Bazley's projection for a perturbed oscillator on the line

(a) A particle on the line has H = −d²/dx² + V with V = V₀ + P, V₀ = x²/4 and P = 2/(x² + 1)² (ħ²/2m = 1). E₀ is its lowest energy. Bound E₀ from below using only matrix elements of 1/P.
(b) As in (a), with V₀ = x².
(c) As in (a), with V₀ = 4x².

Bounds are rounded outwards (lower ones down, upper ones up). Gaps and percentages come from the rounded numbers as printed.

(a) The ground state has no node, so work among even states. By symmetry all formulas are written for x > 0.

With V₀ alone the levels are eₙ = (1/2)(4n + 1), so E₀ ≥ 1/2. As P > 0, Cauchy–Schwarz gives P ≥ Σ|φᵢ⟩(M⁻¹)ᵢⱼ⟨φⱼ| over the first few eigenfunctions, with Mᵢⱼ = (φᵢ, φⱼ/P). This leaves all other levels unmoved. Here 1/P = x⁴/2 + x² + 1/2. In units of ‖φ₀‖², integrals are averages over e^(−x²/2), with ⟨xⁿ⁺²⟩/⟨xⁿ⟩ = n + 1.

Start with φ₀ = e^(−x²/4):
  M₀₀ = ⟨1/2 + x² + x⁴/2⟩ = 1/2 + 1 + 3/2 = 3
The lowest level moves to 1/2 + 1/3 = 5/6, which is under e₁ = 5/2 and so bounds E₀.

Add φ₁ = (1 − x²)e^(−x²/4), of energy 5/2 and squared norm 2:
  M₀₁ = ⟨1/2 + x²/2 − x⁴/2 − x⁶/2⟩ = 1/2 + 1/2 − 3/2 − 15/2 = −8
  M₁₁ = ⟨1/2 − x⁴ + x⁸/2⟩ = 1/2 − 3 + 105/2 = 50
On this span the operator is diag(e) + M⁻¹diag(‖φ‖²) = [[93/86, 8/43], [4/43, 221/86]]. Its characteristic equation 172E² − 628E + 475 = 0 has no root below 1.06, which is under e₂ = 9/2 and so bounds E₀.

Add φ₂ = (1 − 2x² + x⁴/3)e^(−x²/4), of energy 9/2 and squared norm 8/3:
  M₀₂ = ⟨1/2 − 4x⁴/3 − 2x⁶/3 + x⁸/6⟩ = 1/2 − 4 − 10 + 35/2 = 4
  M₁₂ = ⟨1/2 − x²/2 − 4x⁴/3 + 2x⁶/3 + 5x⁸/6 − x¹⁰/6⟩ = 1/2 − 1/2 − 4 + 10 + 175/2 − 315/2 = −64
  M₂₂ = ⟨1/2 − x² − 7x⁴/6 + 2x⁶ + 19x⁸/18 − 5x¹⁰/9 + x¹²/18⟩ = 1/2 − 1 − 7/2 + 30 + 665/6 − 525 + 1155/2 = 568/3
On this span the operator is diag(e) + M⁻¹diag(‖φ‖²) = [[3381/2734, 472/1367, 156/1367], [236/1367, 7249/2734, 80/1367], [117/2734, 60/1367, 12389/2734]]. Its characteristic equation 10936E³ − 92076E² + 227802E − 159377 = 0 has no root below 1.19, which is under e₃ = 13/2 and so bounds E₀.

Upper bound. Take ψ = (1 + x²)φ with φ = e^(−3x²/8), where the prefactor cancels the denominator of P. Averaging over the normalized φ², ⟨xⁿ⁺²⟩/⟨xⁿ⟩ = 2(n + 1)/3, so ⟨x²⟩ = 2/3, ⟨x⁴⟩ = 4/3 and ⟨x⁶⟩ = 40/9. Then
  norm = ⟨x⁴ + 2x² + 1⟩ = 4/3 + 4/3 + 1 = 11/3
  kinetic = ⟨9x⁶/16 − 15x⁴/8 + 25x²/16⟩ = 5/2 − 5/2 + 25/24 = 25/24
  potential = ⟨x⁶/4 + x⁴/2 + x²/4 + 2⟩ = 10/9 + 2/3 + 1/6 + 2 = 71/18
and E₀ ≤ (25/24 + 71/18)/(11/3) = 359/264 < 1.360.

So 1.190 ≤ E₀ ≤ 1.360, a gap of 21% of the shift that P causes (0.827). Numerically (uncertified) E₀ ≈ 1.3270. On the same scale the lower bounds 0.500, 0.833, 1.060 and 1.190 miss it by 100%, 60%, 32% and 17%, and the upper by 4.0%.

(b) With V₀ alone the levels are eₙ = 4n + 1, so E₀ ≥ 1. Here 1/P = x⁴/2 + x² + 1/2. In units of ‖φ₀‖², integrals are averages over e^(−x²), with ⟨xⁿ⁺²⟩/⟨xⁿ⟩ = (n + 1)/2.

Start with φ₀ = e^(−x²/2):
  M₀₀ = ⟨1/2 + x² + x⁴/2⟩ = 1/2 + 1/2 + 3/8 = 11/8
The lowest level moves to 1 + 8/11 = 19/11, which is under e₁ = 5 and so bounds E₀.

Add φ₁ = (1 − 2x²)e^(−x²/2), of energy 5 and squared norm 2:
  M₀₁ = ⟨1/2 − 3x⁴/2 − x⁶⟩ = 1/2 − 9/8 − 15/8 = −5/2
  M₁₁ = ⟨1/2 − x² − 3x⁴/2 + 2x⁶ + 2x⁸⟩ = 1/2 − 1/2 − 9/8 + 15/4 + 105/8 = 63/4
On this span the operator is diag(e) + M⁻¹diag(‖φ‖²) = [[997/493, 160/493], [80/493, 2553/493]]. Its characteristic equation 493E² − 3550E + 5137 = 0 has no root below 2, which is under e₂ = 9 and so bounds E₀.

Upper bound. Take ψ = (1 + x²)φ with φ = e^(−3x²/4), where the prefactor cancels the denominator of P. Averaging over the normalized φ², ⟨xⁿ⁺²⟩/⟨xⁿ⟩ = (n + 1)/3, so ⟨x²⟩ = 1/3, ⟨x⁴⟩ = 1/3 and ⟨x⁶⟩ = 5/9. Then
  norm = ⟨x⁴ + 2x² + 1⟩ = 1/3 + 2/3 + 1 = 2
  kinetic = ⟨9x⁶/4 − 3x⁴/2 + x²/4⟩ = 5/4 − 1/2 + 1/12 = 5/6
  potential = ⟨x⁶ + 2x⁴ + x² + 2⟩ = 5/9 + 2/3 + 1/3 + 2 = 32/9
and E₀ ≤ (5/6 + 32/9)/2 = 79/36 < 2.195.

So 2.000 ≤ E₀ ≤ 2.195, a gap of 17% of the shift that P causes (1.16). Numerically (uncertified) E₀ ≈ 2.1615. On the same scale the lower bounds 1.000, 1.727 and 2.000 miss it by 100%, 37% and 14%, and the upper by 2.9%.

(c) With V₀ alone the levels are eₙ = 2(4n + 1), so E₀ ≥ 2. Here 1/P = x⁴/2 + x² + 1/2. In units of ‖φ₀‖², integrals are averages over e^(−2x²), with ⟨xⁿ⁺²⟩/⟨xⁿ⟩ = (n + 1)/4.

Start with φ₀ = e^(−x²):
  M₀₀ = ⟨1/2 + x² + x⁴/2⟩ = 1/2 + 1/4 + 3/32 = 27/32
The lowest level moves to 2 + 32/27 = 86/27, which is under e₁ = 10 and so bounds E₀.

Add φ₁ = (1 − 4x²)e^(−x²), of energy 10 and squared norm 2:
  M₀₁ = ⟨1/2 − x² − 7x⁴/2 − 2x⁶⟩ = 1/2 − 1/4 − 21/32 − 15/32 = −7/8
  M₁₁ = ⟨1/2 − 3x² + x⁴/2 + 12x⁶ + 8x⁸⟩ = 1/2 − 3/4 + 3/32 + 45/16 + 105/32 = 95/16
On this span the operator is diag(e) + M⁻¹diag(‖φ‖²) = [[7386/2173, 896/2173], [448/2173, 22594/2173]]. Its characteristic equation 2173E² − 29980E + 76612 = 0 has no root below 3.386, which is under e₂ = 18 and so bounds E₀.

Upper bound. Take ψ = (1 + x²)φ with φ = e^(−29x²/20), where the prefactor cancels the denominator of P. Averaging over the normalized φ², ⟨xⁿ⁺²⟩/⟨xⁿ⟩ = 5(n + 1)/29, so ⟨x²⟩ = 5/29, ⟨x⁴⟩ = 75/841 and ⟨x⁶⟩ = 1875/24389. Then
  norm = ⟨x⁴ + 2x² + 1⟩ = 75/841 + 10/29 + 1 = 1206/841
  kinetic = ⟨841x⁶/100 + 261x⁴/50 + 81x²/100⟩ = 75/116 + 27/58 + 81/580 = 363/290
  potential = ⟨4x⁶ + 8x⁴ + 4x² + 2⟩ = 7500/24389 + 600/841 + 20/29 + 2 = 90498/24389
and E₀ ≤ (363/290 + 90498/24389)/(1206/841) < 3.461.

So 3.386 ≤ E₀ ≤ 3.461, a gap of 5.2% of the shift that P causes (1.44). Numerically (uncertified) E₀ ≈ 3.4435. On the same scale the lower bounds 2.000, 3.185 and 3.386 miss it by 100%, 18% and 4.0%, and the upper by 1.2%.